The spin of five strongly repelling electrons on an eight-dot piece of the triangular lattice

The dots, with one orbital each, lie on a triangular grid:

 1   2
   3   4   5   6
         7   8

The 12 nearest-neighbour bonds are 1–2–3–4–5–6, 7–8, 1–3, 2–4, 4–7, 5–7, 5–8 and 6–8. The Hamiltonian is H = −t Σ hᵢⱼ + U Σ nᵢ↑nᵢ↓, where hᵢⱼ = Σσ (c†ᵢσ cⱼσ + h.c.) hops along a bond. Here t = −1, so energies are in units of |t|.

This finite Hubbard model holds five electrons, and E(S) is its lowest energy with total spin S. Which spin does the ground state have at large U, and from which U on can that be proved?

Each U that suffices for the proof is rounded up, as are bounds marked ≤, and any U up to which a trial state wins is rounded down. Ratios and percentages come from the printed numbers.

The one-electron levels are −2, −1.5516, −1 (twice), −0.3720, 0.4815, 2.2659 and 3.1762. The fully polarized state fills the lowest five, for an energy of −5.9236 at any U. Let T be the hopping, P project on states with no doubly occupied dot, and Q = 1 − P. At U = ∞ only PTP is left.

S | multiplets in P | in Q | lowest of T | lowest of PTP
1/2 | 280 | 728 | −8.1032 | −5.82435
3/2 | 224 | 280 | −7.5516 | −5.87643
5/2 | 56 | 0 | −5.9236 | −5.92357

The sextet wins at U = ∞, and since that state feels no repulsion, its energy E* ≈ −5.92357 is an upper bound at every U. For another spin, let γ be the height of PTP above E*, and κ the depth of T below E*, so that Q(H − E*)Q ≥ U − κ. With B = QTP, the Schur complement shows that this spin lies above E* once U > κ + ‖B(PTP − E*)⁻¹B†‖, and more crudely once U > κ + ‖B‖²/γ. For S = 3/2 the crude value is about 1.6280 + 14.78/0.04714. Keeping all of QHQ gives the exact U at which the spin passes E*. Each value is rounded up and verified (0.9 s in all), and covers every larger U.

S | κ | γ | ‖B‖² | U that suffices: crude | with the resolvent | with all of QHQ
1/2 | 2.1796 | 0.09922 | 24.07 | 245 | 26.2 | 21.6
3/2 | 1.6280 | 0.04714 | 14.78 | 316 | 27.4 | 23.4

So the ground state is a sextet for every U ≥ 23.4. The crude test asks for 14 times that, and the resolvent for 1.17 times. Trial states show where full polarization fails. Moving the top electron to the lowest orbital with its spin reversed gains 1.6280, and costs U times the double occupancy Σ⟨nᵢ↑⟩⟨nᵢ↓⟩ = 0.392×0.100 + 2×0.675×0.100 + 0.406×0.400 + 0.647×0.100 + 0.364×0.100 + 0.520×0.100 ≈ 0.490. A Gutzwiller factor g on the doubly occupied amplitudes trades one for the other.

g | ⟨T⟩ − E* ≤ | double occupancy ≤ | beats E* for U <
1 | −1.6280 | 0.48996 | 3.32
0.7 | −1.4646 | 0.32006 | 4.57
0.5 | −1.0899 | 0.19366 | 5.62
0.3 | −0.4241 | 0.07958 | 5.32
0.2 | 0.0172 | 0.03701 | never

The best state with one reversed spin beats E* up to U = 23.3. The threshold for full polarization therefore lies between 23.3 and 23.4. The table's best Gutzwiller state gets to 24% of the latter. Uncertified values of E(S) − E*, for the spins that depend on U, are:

U | S = 1/2 | S = 3/2
1 | −1.572 | −1.201
2 | −1.154 | −0.890
5 | −0.529 | −0.413
10 | −0.194 | −0.153
20 | −0.011 | −0.012
50 | 0.059 | 0.026
100 | 0.079 | 0.037

Other electron numbers N < 8 go the same way. Near ties at U = ∞ are left undecided.

N | E* | other S | κ | γ | ‖B‖² | U with the resolvent | with all of QHQ
2 | −3.5516 (S = 1) | 0 | 0.4484 | 0.2093 | 13.24 | 8.85 | 4.85
3 | −4.6607 (S = 1/2) | 3/2 | −0.1091 | 0.1091 | 0.00 | 0 | 0
4 | −5.5516 (S = 2) | 0 | 1.5516 | 0.0664 | 22.96 | 30.7 | 26
4 | the same | 1 | 1.0000 | 0.0396 | 14.74 | 32.5 | 28.4
6 | −5.4420 (S = 3) | 0 | 3.6612 | 0.1351 | 26.50 | 32.2 | 26.8
6 | the same | 1 | 3.6612 | 0.0955 | 24.09 | 32.8 | 27.4
6 | the same | 2 | 2.4816 | 0.0473 | 14.28 | 32.7 | 28.5
7 | −3.176 (S = 1/2, 3/2, 5/2 or 7/2, within 0.01) | – | – | – | – | – | –